Ground state of a quantum graph with one independent loop and four Dirichlet ends

The wires are BC, BJ, CE, DG, FH, HI, HJ, HK, AO, DO, FO, JO of length 1; AB, AD, CF of length 3. On each, the Hamiltonian is −d²/dx². At an end marked O, ψ = 0. At the vertices A to K, ψ is continuous and its outgoing slopes add up to zero. Bound the lowest level λ₁.

Bounds are rounded outwards (lower ones down, upper ones up), and the tabulated energies are rounded up. Gaps come from the printed bounds.

The total length is 21, and cutting CE, DG, HI or HK would isolate a part from O, so rearrangement onto an interval with one free end gives λ₁ ≥ π²/1764 ≥ 0.00559.

The torsion function w solves −w″ = 1. Its vertex values, named after the vertices, obey Σ(own − neighbour's)/ℓ = Σℓ/2, summed over a vertex's wires, of lengths ℓ:

10A − 2B − 2D = 21
−2A + 14B − 6C − 6J = 15
−6B + 14C − 6E − 2F = 15
−2A + 14D − 6G = 15
−2C + 2E = 1
−2C + 14F − 6H = 15
−2D + 2G = 1
−F + 4H − I − J − K = 2
−2H + 2I = 1
−2B − 2H + 6J = 3
−2H + 2K = 1

So (A, B, C, D, E, F, G, H, I, J, K) = (614, 1157, 1369, 464, 1438, 763, 533, 979, 1048, 781, 1048)/138.

wire | ℓ | w, with x from the first end | maximum | ∫w | ∫w²
AB | 3 | 307/69 + 194x/69 − x²/2 | 8.402 at x = 194/69 | 43/2 | 158.291
AD | 3 | 307/69 + 157x/138 − x²/2 | 5.096 at x = 157/138 | 13.97 | 65.662
BC | 1 | 1157/138 + 281x/138 − x²/2 | 9.920 at C | 9.24 | 85.493
BJ | 1 | 1157/138 − 307x/138 − x²/2 | 8.384 at B | 7.11 | 51.102
CE | 1 | 1369/138 + x − x²/2 | 10.42 at E | 10.25 | 105.159
CF | 3 | 1369/138 + 5x/138 − x²/2 | 9.921 at x = 5/138 | 25.42 | 220.617
DG | 1 | 232/69 + x − x²/2 | 3.862 at G | 85/23 | 13.680
FH | 1 | 763/138 + 95x/46 − x²/2 | 7.094 at H | 6.39 | 41.101
HI | 1 | 979/138 + x − x²/2 | 7.594 at I | 7.43 | 55.191
HJ | 1 | 979/138 − 43x/46 − x²/2 | 7.094 at H | 6.46 | 41.906
HK | 1 | 979/138 + x − x²/2 | 7.594 at K | 7.43 | 55.191
AO | 1 | 307/69 − 545x/138 − x²/2 | 4.449 at A | 2.31 | 6.978
DO | 1 | 232/69 − 395x/138 − x²/2 | 3.362 at D | 1.76 | 4.057
FO | 1 | 763/138 − 347x/69 − x²/2 | 5.529 at F | 131/46 | 10.659
JO | 1 | 781/138 − 356x/69 − x²/2 | 5.659 at J | 67/23 | 11.156

For a positive function, the least value of −w″/w is a lower bound (Barta), so λ₁ ≥ 1/max w ≥ 0.09596. As a trial state, w gives λ₁ ≤ ∫w/∫w² ≈ 128.7/926.2, at most 0.1390.

Grounding one more vertex (ψ = 0 there) gives a lowest level of at most λ₂. The new torsion function peaks at 9.276 for A, 50/11 for B, 4.942 for C, 10.24 for D, 5.939 for E, 346/47 for F, 10.33 for G, 7.503 for H, 8.898 for I, 6.791 for J and 8.898 for K. With B grounded it has A = 51/19, C = 101/33, D = 111/38, E = 235/66, F = 107/33, G = 65/19, H = 89/22, I = 50/11, J = 61/33, K = 50/11 and peaks at I and at K, so Barta gives λ₂ ≥ 0.220.

With more digits, the energy of w is 128.725/926.242 ≈ 0.13898, and its variance is 21/926.242 − 0.13898² ≈ 0.00336. Temple's bound is 0.13898 − 0.00336/(0.22 − 0.13898), so λ₁ ≥ 0.0975, above Barta's 0.09596. Each further step solves −v″ = w and replaces w by v. The table gives its energy and variance, and Temple's bound both with λ₂ ≥ 0.22 and with λ₂ ≥ 0.316, which an exact count of levels proves.

step | upper | variance | lower, with 0.22 | with 0.316 | smaller gap/upper | time so far
1 | 0.1390 | 0.00336 | 0.0975 | 0.1200 | 14% | <1 ms
2 | 0.13281 | 0.000219 | 0.1302 | 0.1316 | 0.91% | 3 ms
3 | 0.131918 | 3.3×10⁻⁵ | 0.13154 | 0.13173 | 0.14% | 5 ms
4 | 0.1317777 | 5.3×10⁻⁶ | 0.131717 | 0.131748 | 0.023% | 7 ms